Temple's bound for H₈⁷⁺ as a piece of the simple cubic lattice

Nuclei 1–8, each of charge 1, are fixed at (0,0,1), (0,1,0), (0,1,1), (0,2,1), (1,1,1), (1,2,0), (1,2,1) and (2,2,1). An electron in ℝ³, at distances r₁, …, r₈ from them, has H = −½Δ − 1/r₁ − … − 1/r₈ in atomic units. We enclose its ground energy E from a trial function's mean ⟨H⟩ and variance σ².

Bounds are rounded outwards (lower ones down, upper ones up), and gaps come from the printed numbers. Each basis's ⟨H⟩ and Eckart's numerator are rounded up, and ρ and Eckart's denominator down.

The point group Cs makes the sites within {1,8}, {2,6} and {3,7} equivalent. The distances, which the sums use unrounded, are
site | to 1 | to 2 | to 3 | to 4 | to 5 | to 6 | to 7 | to 8 | others' charge/distance, summed | ⟨H⟩ in its 1s orbital
1 | 0 | 1.41 | 1 | 2 | 1.41 | 2.45 | 2.24 | 2.83 | 4.12 | −4.09
2 | 1.41 | 0 | 1 | 1.41 | 1.41 | 1.41 | 1.73 | 2.45 | 4.81 | −4.58
3 | 1 | 1 | 0 | 1 | 1 | 1.73 | 1.41 | 2.24 | 5.73 | −4.98
4 | 2 | 1.41 | 1 | 0 | 1.41 | 1.41 | 1 | 2 | 5.12 | −4.72
5 | 1.41 | 1.41 | 1 | 1.41 | 0 | 1.41 | 1 | 1.41 | 5.54 | −4.99

The ground state has no node, so the group leaves it unchanged, and all trial functions below are invariant too. If ρ is at most the next level of that symmetry, then ⟨(H−E)(H−ρ)⟩ ≥ 0, so E ≥ ⟨H⟩ − σ²/(ρ − ⟨H⟩) once ⟨H⟩ < ρ. Birman–Schwinger with N Sturmian shells on each of the 8 sites and a bounded tail certifies these floors under the first three such levels:
N | lowest | second | third | time
2 | −7.07 | −5.83 | −5.68 | 70 ms
4 | −6.43 | −4.57 | −4.44 | 80 ms
6 | −6.40 | −4.51 | −4.38 | 0.3 s
8 | −6.39 | −4.50 | −4.37 | 1.7 s
9 | −6.385 | −4.495 | −4.365 | 6.0 s
So take ρ = −4.5.

As a first trial function u, add up
−2e^(−0.4rᵢ²) + 2e^(−3rᵢ²) for i = 1,8;
5e^(−3rᵢ²) for i = 2,6;
4e^(−0.4rᵢ²) + 10e^(−3rᵢ²) for i = 3,7;
−2e^(−0.4r₄²) + 7e^(−3r₄²);
e^(−0.4r₅²) + 9e^(−3r₅²).
With T = −½Δ and V = T − H, normalized u has ⟨T⟩ = 1.47, ⟨V⟩ = 7.62, ‖Tu‖² = 6.43, 2⟨Tu,Vu⟩ = 28.09 and ⟨V²⟩ = 62.33. So ⟨H⟩ is in [−6.16, −6.15] and σ² = ‖Hu‖² − ⟨H⟩² ≈ 6.43 − 28.09 + 62.33 − 37.86, from unrounded integrals, is at most 2.82, which gives E ≥ −6.16 − 2.82/1.65 ≥ −7.87.

Now give each site Gaussians with exponents 0.08×2.5ʲ, j = 0–31 for s, 1–10 for p, 1–6 for d and 2–4 for f, and keep their combinations of that symmetry; the interval integrals take 71 s. Temple uses the Ritz vector, and Lehmann's bound is Temple's maximized over the basis, which grows in j or in angular momentum, whichever gives the smaller σ². The split is the percentage of σ² within 0.06 of a site, from 0.06 to 0.6, and beyond 0.6 (uncertified).
basis | size | ⟨H⟩ | σ² ≤ | split | Temple | Lehmann | its gap/(−E)
s, j≤3 | 20 | −6.270 | 1.84 | 31/50/19 | −7.31 | −7.23 | 15%
s, j≤6 | 35 | −6.312 | 1.01 | 50/27/23 | −6.87 | −6.80 | 7.6%
s, j≤10 | 55 | −6.313 | 0.546 | 20/38/42 | −6.62 | −6.55 | 3.7%
sp, j≤10 | 185 | −6.3794 | 0.124 | 81/9/10 | −6.446 | −6.442 | 0.98%
sp, j≤15 | 210 | −6.3794 | 0.0334 | 31/30/39 | −6.398 | −6.394 | 0.23%
spd, j≤15 | 336 | −6.38132 | 0.0110 | 94/2/4 | −6.3872 | −6.3871 | 0.091%
spd, j≤20 | 361 | −6.381323 | 0.00171 | 61/14/25 | −6.38224 | −6.38218 | 0.013%
spd, j≤25 | 386 | −6.381323 | 0.000775 | 15/31/54 | −6.38174 | −6.38169 | 0.0058%
spdf, j≤25 | 473 | −6.3813572 | 0.000154 | 72/21/7 | −6.381440 | −6.381436 | 0.0012%
spdf, j≤31 | 503 | −6.3813572 | 5.50×10⁻⁵ | 21/60/19 | −6.381387 | −6.381384 | 0.00042%
In the last row Temple's bound is 5.50×10⁻⁵/1.88 ≈ 2.9×10⁻⁵ under ⟨H⟩, and beats the Sturmian floor −6.385.

Raising the top exponent from 74506 to 7.3×10⁶ divides σ² by 6.4 and lifts Temple's bound by 0.0050, while the unrounded ⟨H⟩ moves by 5×10⁻⁹. A missing cusp costs variance in proportion to (charge × ψ)² at the site. The best ψ has |ψ| = 0.16 at {1,8}, |ψ| = 0.34 at {2,6}, |ψ| = 0.60 at {3,7}, |ψ| = 0.46 at {4} and |ψ| = 0.59 at {5}, which, counting every site, predicts shares of 3%, 15%, 46%, 14% and 22%; within 0.06 of the sites, the row spd, j≤15 has 3%, 15%, 46%, 13% and 23% (rounded to total 100%).

Leaving out some of the 503 functions moves the two unrounded bounds as follows:
left out | ⟨H⟩ rises by | Lehmann falls by
j>10 | 4.9×10⁻⁶ | 0.052
exponents up to 0.2 | 1.7×10⁻⁸ | 1.8×10⁻⁷
p | 0.00072 | 0.012
d | 0.00077 | 0.0034
f | 3.3×10⁻⁵ | 0.00025
those on {1,8} | 0.00095 | 0.0034
those on {2,6} | 0.0035 | 0.014
those on {3,7} | 0.011 | 0.20
those on {4} | 0.0031 | 0.0056
those on {5} | 0.0053 | 0.0090

With ρ = −5.83 from N = 2, Temple's last gap would be 0.00010 in place of 2.9×10⁻⁵. Ignoring symmetry, ρ couldn't exceed the first excited level, about −5.03 (uncertified), which would widen the gap at least 1.3-fold. Lehmann's method with two levels under ρ = −4.37 gives E ≥ −6.381383. Its floor for the second level of this symmetry, with the second Ritz value, puts that level in [−4.49114, −4.49056], which is [1.89021, 1.89083] above E. By Eckart's inequality, at most (⟨H⟩ − E)/(ρ − E) ≤ 2.6×10⁻⁵/1.88 ≤ 1.4×10⁻⁵ of the last Ritz vector's squared norm lies outside the true state. Altogether −6.381383 ≤ E ≤ −6.3813572.